Hydrogen in a hard sphere with a field gradient and an axial octupole

In atomic units and without spin, H = ½p² − 1/r + 0.02(2z² − x² − y²) + 0.005(2z³ − 3x²z − 3y²z) in the continuum ball r < 4, with ψ = 0 at its wall. Enclose E, the lowest level with L_z = 0. Levels are counted within that sector.

Bounds are rounded outwards (lower ones and floors down, upper ones up). Gaps come from the printed numbers.

Split off U = 0.02(2z² − x² − y²) + 0.005(2z³ − 3x²z − 3y²z), which is at least −0.32 − 0.64 = −0.96 in the ball. The rest separates, and local energies bound its first levels:
level | orbital | at least | with U = −0.96
1 | 1s | −0.4833 | −1.4433
2 | 2p | 0.1435 | −0.8165
3 | 2s | 0.4202 | −0.5398
4 | 3d | 0.6213 | −0.3387
5 | 4f | 1.1430 | 0.1830
6 | 3p | 1.2615 | 0.3015
7 | 5g | 1.7299 | 0.7699

Try f = (4 − r)Y(0, 0), where Y(ℓ, m) are normalized spherical harmonics with Condon–Shortley signs.
  (2z² − x² − y²)Y(0, 0) = r²[(2√5/5)Y(2, 0)], and ⟨r²⟩ = 32/7.
  (2z³ − 3x²z − 3y²z)Y(0, 0) = r³[(2√7/7)Y(3, 0)], and ⟨r³⟩ = 80/7.
With ⟨½p²⟩ = 5/16 and ⟨1/r⟩ = 5/8, E ≤ 0.3125 − 0.625 ≤ −0.3125, and the variance is 0.1891. Temple's bound E ≥ ⟨H⟩ − variance/(ρ − ⟨H⟩) needs a floor ρ under level 2 but above ⟨H⟩, and −0.8165 is too low.

To raise it, replace U by sU − 0.96(1 − s), so that every level rises with s. A floor ρ for one level then stays valid at larger s. There, each negative root of (H − ρ)v = μ(H − ρ)²v in a basis gives a floor ρ + 1/μ for one of the levels below (Lehmann). With 105 polynomials, and each s chosen beforehand from their Ritz values:
s | floor used | new floors, from level 1 | seconds, given the matrices
0.4 | 0.7699 for level 7 | −1.0599, −0.4021, −0.1643, 0.0802, 0.5909, 0.7266 | 0.005
0.5 | 0.7266 for level 6 | −0.9641, −0.2992, −0.0724, 0.1857, 0.6907 | 0.005
0.95 | 0.6907 for level 5 | −0.5343, 0.1593, 0.3358, 0.6613 | 0.005
1 | 0.6613 for level 4 | −0.4866, 0.2099, 0.3809 | 0.004
With ρ = 0.2099 as the floor for level 2, the single function f gives E ≥ −0.31250 − 0.1891/0.5224 ≥ −0.68. Two orthogonal functions, each normalized, do better:
function | row of H | row of H² | coefficient
(4 − r)Y(0, 0) | −0.313, 0.331 | 0.2867, 0.0150 | 5
(4 − r)(r − 2)Y(0, 0) | 0.331, 0.438 | 0.0150, 0.9535 | −1
That mixture has ⟨H⟩ ≈ −10.697/26 ≈ −0.411, ⟨H²⟩ ≈ 7.971/26 ≈ 0.3066 and variance 0.138, so −0.64 ≤ E ≤ −0.41.

Lehmann's lower bound is Temple's for the best mixture. Here it and Ritz's upper bound use polynomials in r, x, y and z that vanish at the wall, and Δ ≈ 0.696 is the distance to level 2.
degree | functions | Lehmann from 0.2099 | Ritz | gap/Δ | seconds, given the matrices
1 | 1 | −0.68 | −0.31 | 0.53 | 0.003
2 | 3 | −0.63 | −0.43 | 0.29 | 0.003
3 | 6 | −0.554 | −0.479 | 0.11 | 0.003
4 | 10 | −0.4934 | −0.4860 | 0.011 | 0.003
5 | 15 | −0.48697 | −0.48650 | 6.8e-4 | 0.003
7 | 28 | −0.4865312 | −0.4865298 | 2.0e-6 | 0.004
9 | 45 | −0.486529975 | −0.486529950 | 3.6e-8 | 0.005
The first floor, −0.8165, is below E itself.

The best function has ⟨2z² − x² − y²⟩ ≈ −0.270 (f has 0) and ⟨2z³ − 3x²z − 3y²z⟩ ≈ −0.205 (f has 0), and its largest weights are 0.9973 on Y(0, 0), 0.0023 on Y(2, 0), 3.0e-4 on Y(3, 0), 3.1e-5 on Y(1, 0) and 5.7e-6 on Y(4, 0) (uncertified).

Scaling the applied fields:
factor | steps in s | level 2's floor before | after | lower | upper
0.1 | 1 | 0.0475 | 0.1516 | −0.483300 | −0.483299
0.3 | 1 | −0.1445 | 0.1048 | −0.483570 | −0.483569
0.7 | 2 | −0.5285 | 0.1934 | −0.484883 | −0.484882
1 | 4 | −0.8165 | 0.2099 | −0.486530 | −0.486529
1.3 | 5 | −1.1045 | 0.2225 | −0.488745 | −0.488744